Classical Heisenberg spins on the checkerboard lattice, with J₁, J₂, J₂′, J₄ and J₅

The infinite checkerboard lattice consists of the integer points (x, y) with x + y odd, with metric R² = x² + y². Only symmetries that also keep the grid of points with x and y both even count. Each site has a classical unit vector S in three dimensions, and H = Σ J Sᵢ·Sⱼ, counting each pair once, with couplings labelled by symmetry class.

class | R² | example | pairs per site
1 | 2 | (1,0) to (0,1) | 2
2 | 4 | (−1,0) to (1,0) | 1
2′ | 4 | (0,1) to (2,1) | 1
4 | 10 | (3,0) to (0,1) | 4
5 | 16 | (−3,0) to (1,0) | 1

Bound the ground-state energy per site, E₀, for (J₁, J₂, J₂′, J₄, J₅) = (3, 2, 1, −1, 1), (−5, 3, 2, 1, −1), (8, 1, 3, 1, −1) and (−10, 5, 3, −4, 4).

Upper bounds given as decimals are rounded up. Gaps come from the printed bounds.

The Luttinger–Tisza method relaxes |S| = 1 on every site to ⟨|S|²⟩ = 1 on average. The energy is then a quadratic form in Fourier modes, so E₀ ≥ min λ(k), where λ is the lowest eigenvalue of Λ = ½ Σ J e^(ik·r), summed over the separations r from one sublattice to another. Here k·r = ux + vy, and the sublattices are those of (0,1) and (1,0). The nonzero upper entries are
Λ₁₁ = J₂ cos 2v + J₂′ cos 2u + J₅ cos 4v
Λ₁₂ = 2J₁ cos u cos v + 2J₄(cos 3u cos v + cos u cos 3v)
Λ₂₂ = J₂ cos 2u + J₂′ cos 2v + J₅ cos 4u

Symmetric points of the zone, with some exact eigenvalues, are:
k₁ = (0°, 0°): J₂ + J₂′ + J₅ − 2J₁ − 4J₄, 2J₁ + J₂ + J₂′ + 4J₄ + J₅
k₂ = (90°, 0°): J₂ − J₂′ + J₅, J₂′ + J₅ − J₂
k₃ = (90°, 90°): J₅ − J₂ − J₂′ (×2)

For (3, 2, 1, −1, 1), in terms of each class's mean C = ⟨Sᵢ·Sⱼ⟩, the energy per site is E = 6C₁ + 2C₂ + C₂′ − 4C₄ + C₅ ≥ −14. A squared sum of the spins a, b, c, … of a cluster is never negative, and averaging it over the cluster's symmetry images constrains these means. Brackets give the classes of its pairs.
On the straight row a (−1,0), b (1,0), c (3,0) [ab, bc in class 2; ac in 5], L₁ = ⟨|3a + b + 3c|²⟩ = 19 + 12C₂ + 18C₅ ≥ 0.
On the square a (1,0), b (0,1), c (2,1), d (1,2) [ab, ac, bd, cd in 1; ad, bc in 2′], ⟨|a + b + c + d|²⟩ = 4 + 8C₁ + 4C₂′, so L₂ = 1 + 2C₁ + C₂′ ≥ 0.
On the square a (0,−1), b (−1,0), c (1,0), d (0,1) [ab, ac, bd, cd in 1; ad, bc in 2], ⟨|a + b + c + d|²⟩ = 4 + 8C₁ + 4C₂, so L₃ = 1 + 2C₁ + C₂ ≥ 0.
On a (1,−2), b (0,−1), c (−1,0), d (3,0), e (2,1), f (1,2) [ab, bc, de, ef in 1; ac, ad, be, cf, df in a further class 3, with R² = 8; ae, bd, bf, ce in 4; cd in 5; af in a further class 5′, with R² = 16], ⟨|d + 2e + f − a − 2b − c|²⟩ = 12 + 16C₁ − 16C₄ − 2C₅ − 8C₃ − 2C₅′, so 6 + 8C₁ − 8C₄ − C₅ − 4C₃ − C₅′ ≥ 0. On a (−1,0), b (1,0), c (−2,1), d (0,1), e (2,1), f (0,3) [ac, ad, bd, be in 1; ab, df in 2; cd, de in 2′; cf, ef in 3; ae, af, bc, bf in 4; ce in 5′], ⟨|2a + 2b − c + d − e − 2f|²⟩ = 15 + 4C₂ − 4C₂′ − 24C₄ + 8C₃ + 2C₅′ ≥ 0. Adding these two with weights 2 and 1 cancels C₃ and C₅′ and leaves L₄ = 27 + 16C₁ + 4C₂ − 4C₂′ − 40C₄ − 2C₅ ≥ 0. So E + 37/6 = (1/15)L₁ + (7/5)L₂ + (4/5)L₃ + (1/10)L₄ ≥ 0.
In floating point, λ = 2, 0, −2 at the symmetric points. The least found is −37/6, at k = (49.8°, 49.8°).
Coplanar spins at azimuth k·r + φ on the site at r (one φ for each sublattice), with k = (49.8°, 49.8°), φ = (0°, 180°), all at polar angle 90° (as whenever none is given), have C = (−0.41662, −0.16677, −0.16677, 0.55557, −0.94438) and E ≤ −6.1666. So −37/6 ≤ E₀ ≤ −6.1666. Relative to the size of the upper bound, the gaps were 127% (bonds) and 0.0011% (squares, at the level of rounding). The lower bound used only ⟨|S|²⟩ = 1, so it holds for every mode. The uniform mode has eigenvalue 6, so at magnetization M, E ≥ −37/6 + (73/6)M², and a field h ≥ 73/3, which adds −hM, saturates the spins.

For (−5, 3, 2, 1, −1), E = −10C₁ + 3C₂ + 2C₂′ + 4C₄ − C₅ ≥ −20.
On (1,0), (−2,1), (1,2) [ac in 2′; ab, bc in 4], L₅ = ⟨|a + b + c|²⟩ = 3 + 2C₂′ + 4C₄ ≥ 0.
On the sites of L₂, ⟨|a − b − c + d|²⟩ = 4 − 8C₁ + 4C₂′, so L₆ = 1 − 2C₁ + C₂′ ≥ 0.
On a (0,−1), b (2,−1), c (−1,0), d (3,0), e (0,1), f (2,1) [ac, bd, ce, df in 1; ae, bf in 2; ab, ef in 2′; af, be in 3; ad, bc, cf, de in 4; cd in 5], ⟨|b + c + f − a − d − e|²⟩ = 6 − 8C₁ + 4C₂ − 4C₂′ + 8C₄ − 2C₅ − 4C₃, so 3 − 4C₁ + 2C₂ − 2C₂′ + 4C₄ − C₅ − 2C₃ ≥ 0. On a (0,−1), b (−1,0), c (1,0), d (0,1), e (2,1), f (1,2) [ab, ac, bd, cd, ce, df, ef in 1; ad, bc in 2; cf, de in 2′; ae, bf in 3; af, be in 4], ⟨|b + 2c + f − a − 2d − e|²⟩ = 12 − 28C₁ + 8C₂ + 8C₂′ − 4C₄ + 4C₃, so 3 − 7C₁ + 2C₂ + 2C₂′ − C₄ + C₃ ≥ 0. Adding these two with weights 1 and 2 cancels C₃ and leaves L₇ = 9 − 18C₁ + 6C₂ + 2C₂′ + 2C₄ − C₅ ≥ 0.
On a (3,−2), b (0,−1), c (3,0), d (0,1), e (3,2) [bd in 2; ac, ce in 2′; ab, bc, cd, de in 4; ae in 5′; ad, be in a further class 6, with R² = 18], ⟨|a + b + 2c + d + e|²⟩ = 8 + 2C₂ + 8C₂′ + 12C₄ + 2C₅′ + 4C₆, so 4 + C₂ + 4C₂′ + 6C₄ + C₅′ + 2C₆ ≥ 0. On a (1,0), b (3,0), c (0,1), d (4,1), e (1,2), f (3,2) [ac, bd, ce, df in 1; ab, ef in 2; ae, bf in 2′; af, be in 3; ad, bc, cf, de in 4; cd in 5′], ⟨|a − b − c + d + e − f|²⟩ = 6 − 8C₁ − 4C₂ + 4C₂′ + 8C₄ − 4C₃ − 2C₅′, so 3 − 4C₁ − 2C₂ + 2C₂′ + 4C₄ − 2C₃ − C₅′ ≥ 0. On a (0,−1), b (−1,0), c (1,0), d (3,0), e (0,1), f (0,3) [ab, ac, be, ce in 1; ae, bc, cd, ef in 2; ad, bf, cf, de in 4; af, bd in 5; df in 6], ⟨|b + c + f − a − d − e|²⟩ = 6 − 8C₁ + 8C₄ − 4C₅ − 2C₆, so 3 − 4C₁ + 4C₄ − 2C₅ − C₆ ≥ 0. On a (1,0), b (3,0), c (0,1), d (3,2), e (0,3), f (2,3) [ac, df in 1; ab, ce in 2; bd, ef in 2′; ad, cf in 3; ae, af, bc, bf, cd, de in 4; be in 6], ⟨|a + b + c + d + e + f|²⟩ = 6 + 4C₁ + 4C₂ + 4C₂′ + 12C₄ + 4C₃ + 2C₆, so 3 + 2C₁ + 2C₂ + 2C₂′ + 6C₄ + 2C₃ + C₆ ≥ 0. Adding these four with weights 1, 1, 3 and 1 cancels C₃, C₅′ and C₆ and leaves L₈ = 19 − 14C₁ + C₂ + 8C₂′ + 28C₄ − 6C₅ ≥ 0. So E + 13/2 = (11/70)L₅ + (1/35)L₆ + (17/35)L₇ + (3/35)L₈ ≥ 0.
Here λ = −2, −2, −6 at the symmetric points. The least found is −13/2, at k = (60°, 60°).
Coplanar spins with k = (60°, 60°), φ = (0°, 0°) have C = (1/4, −1/2, −1/2, −1/2, −1/2) and E = −13/2. So E₀ = −13/2. The gaps were 208% (bonds) and 0 (squares).

For (8, 1, 3, 1, −1), E = 16C₁ + C₂ + 3C₂′ + 4C₄ − C₅ ≥ −25. Better, E + 17 = 3L₂ + L₃ + 8(1 + C₁) + 4(1 + C₄) + (1 − C₅) ≥ 0.
Here λ = −17, −3, −5 at the symmetric points. The least found is −17, at k₁.
Collinear spins with k = (0°, 0°), φ = (0°, 180°) have C = (−1, 1, 1, −1, 1) and E = −17. So E₀ = −17. The gaps were 47% (bonds) and 0 (squares).

For (−10, 5, 3, −4, 4), E = −20C₁ + 5C₂ + 3C₂′ − 16C₄ + 4C₅ ≥ −48.
On (−3,0), (1,0), (0,1) [bc in 1; ac in 4; ab in 5], ⟨|2c − a − b|²⟩ = 6 − 4C₁ − 4C₄ + 2C₅, so L₉ = 3 − 2C₁ − 2C₄ + C₅ ≥ 0.
On a (0,−1), b (1,0), c (3,0), d (0,1) [ab, bd in 1; ad, bc in 2; ac, cd in 4], ⟨|b + c − a − d|²⟩ = 4 − 4C₁ + 4C₂ − 4C₄, so L₁₀ = 1 − C₁ + C₂ − C₄ ≥ 0. So E + 24 = 3L₆ + 4L₉ + 5L₁₀ + (1 − C₁) + 3(1 − C₄) ≥ 0.
Here λ = −24, 2, −4 at the symmetric points. The least found is −24, at k₁.
Collinear spins with k = (0°, 0°), φ = (0°, 0°) have C = (1, 1, 1, 1, 1) and E = −24. So E₀ = −24. The gaps were 100% (bonds) and 0 (squares).